Weighted Anderson clusters for a spin-(2, ½, ½, ½) Heisenberg strip with four sites, one triangle, one square and one pendant spin per cell

Each cell n ∈ ℤ has spins aₙ, bₙ, cₙ and dₙ of lengths 2, ½, ½ and ½ (ħ = 1), and

H = Σₙ [aₙ·bₙ + aₙ·cₙ + cₙ·aₙ₊₁ + aₙ·dₙ + dₙ·aₙ₊₁ + cₙ·cₙ₊₁].

Bound the ground-state energy per cell, e, by sharing each coupling among its copies in a finite cluster, equally and then optimally.

Gaps come from the printed, rounded bounds.

If the translates of K add up to H, then e is at least K's lowest level. All bounds are verified and rounded outwards. On the consecutive sites c₁, d₁, a₂, b₂, c₂, d₂ (written c₁…d₂), equal shares give

K = a₂·b₂ + a₂·c₂ + c₁·a₂ + a₂·d₂ + d₁·a₂ + c₁·c₂.

The sectors of K begin at −6.75 for total spin ½ (5 multiplets), −5.25 for 3/2 (10), −2.75 for 5/2 (10), 0.75 for 7/2 (5) and 5.25 for 9/2 (1). So e ≥ −6.75.

On a₁…c₂, equal shares give

K = (1/2) (a₁·b₁ + a₂·b₂ + a₁·c₁ + a₂·c₂) + c₁·a₂ + a₁·d₁ + d₁·a₂ + c₁·c₂.

The lowest sectors of K begin at −5.218 for total spin ½ (20 multiplets), −6.2484 for 3/2 (30), −5.665 for 5/2 (31) and −4.559 for 7/2 (26). So e ≥ −6.249.

The lowest multiplet has ⟨a₁·b₁⟩ = −1.470 and ⟨a₂·b₂⟩ = −1.436; ⟨a₁·c₁⟩ = −1.08 and ⟨a₂·c₂⟩ = −1.46. To first order, moving part of a positive coupling to a copy with a higher mean raises the level. Optimizing and rounding gives

K = 0.5 a₁·b₁ + 0.5 a₂·b₂ + 0.75 a₁·c₁ + 0.25 a₂·c₂ + c₁·a₂ + a₁·d₁ + d₁·a₂ + c₁·c₂.

The lowest sectors of K begin at −5.083 for total spin ½, −6.1732 for 3/2, −6.107 for 5/2 and −5.035 for 7/2. So e ≥ −6.174. This cluster's −6.166 in the table below uses the shares before rounding.

Matrix-product states of bond dimension χ give e ≤ −5.613 (χ = 2), −5.994 (χ = 4), −6.022 (χ = 8) and −6.026 (χ = 16 to 48). For 9 of the 13 clusters tried, picked by their results, the table has the lower bound with equal shares, that level's total spin, and the bound with optimized shares. A gap is the distance to −6.026 as a fraction of |e| ≈ 6.026.

cluster | spins | states | equal shares | total spin | gap | optimized | gap | time
c₁…d₂ | 6 | 160 | −6.75 | ½ | 12% | −6.75 | 12% | 0.02 s
a₁…c₂ | 7 | 800 | −6.249 | 3/2 | 3.7% | −6.166 | 2.3% | 0.07 s
a₁…d₂ | 8 | 1600 | −6.306 | 1 | 4.6% | −6.164 | 2.3% | 0.1 s
b₁…a₃ | 8 | 1600 | −6.287 | degenerate | 4.3% | −6.180 | 2.6% | 0.08 s
c₁…b₃ | 8 | 1600 | −6.306 | 1 | 4.6% | −6.164 | 2.3% | 0.1 s
d₁…c₃ | 8 | 1600 | −6.408 | 1 | 6.3% | −6.166 | 2.3% | 0.1 s
c₁…c₃ | 9 | 3200 | −6.441 | ½ | 6.9% | −6.155 | 2.1% | 0.2 s
b₁…c₃ | 10 | 6400 | −6.441 | degenerate | 6.9% | −6.155 | 2.1% | 0.4 s
b₁…d₃ | 11 | 12800 | −6.524 | ½ | 8.3% | −6.155 | 2.1% | 3 s

So −6.155 ≤ e ≤ −6.026. The lower bound comes from the row c₁…c₃, by a separate certificate that is not printed.

On c₁…c₃, the rounded shares below, listed from left to right, prove e ≥ −6.156. This cluster's −6.155 in the table above uses the shares before rounding. At the optimum, some state of the lowest level gives all copies of a term one mean. The means are uncertified.

term | copies' means at equal shares | new shares | common mean at the optimum | trial state
aₙ·bₙ | −1.43, −1.48 | 0.5, 0.5 | −1.452 | −1.446
aₙ·cₙ | −1.10, −1.49 | 0.89, 0.11 | −1.230 | −1.196
cₙ·aₙ₊₁ | −1.46, −1.26 | 0.11, 0.89 | −1.230 | −1.196
aₙ·dₙ | −1.34 | 1 | −1.231 | −1.190
dₙ·aₙ₊₁ | −1.43, −0.99 | 0, 1 | −1.231 | −1.190
cₙ·cₙ₊₁ | 0.22, 0.22 | 0.5, 0.5 | 0.219 | 0.190

With coupling J on cₙ·cₙ₊₁, the cluster a₁…c₂ has these rounded best shares. The upper bounds use χ ≤ 16.

J | equal-share bound | shares of aₙ·bₙ | aₙ·cₙ | e ≥ | e ≤
0.25 | −6.433 | 0.5, 0.5 | 0.9, 0.1 | −6.334 | −6.174
0.5 | −6.371 | 0.45, 0.55 | 0.89, 0.11 | −6.272 | −6.124
1.5 | −6.128 | 0.38, 0.62 | 0.64, 0.36 | −6.080 | −5.934
2 | −6.027 | 0.34, 0.66 | 0.49, 0.51 | −6.013 | −5.849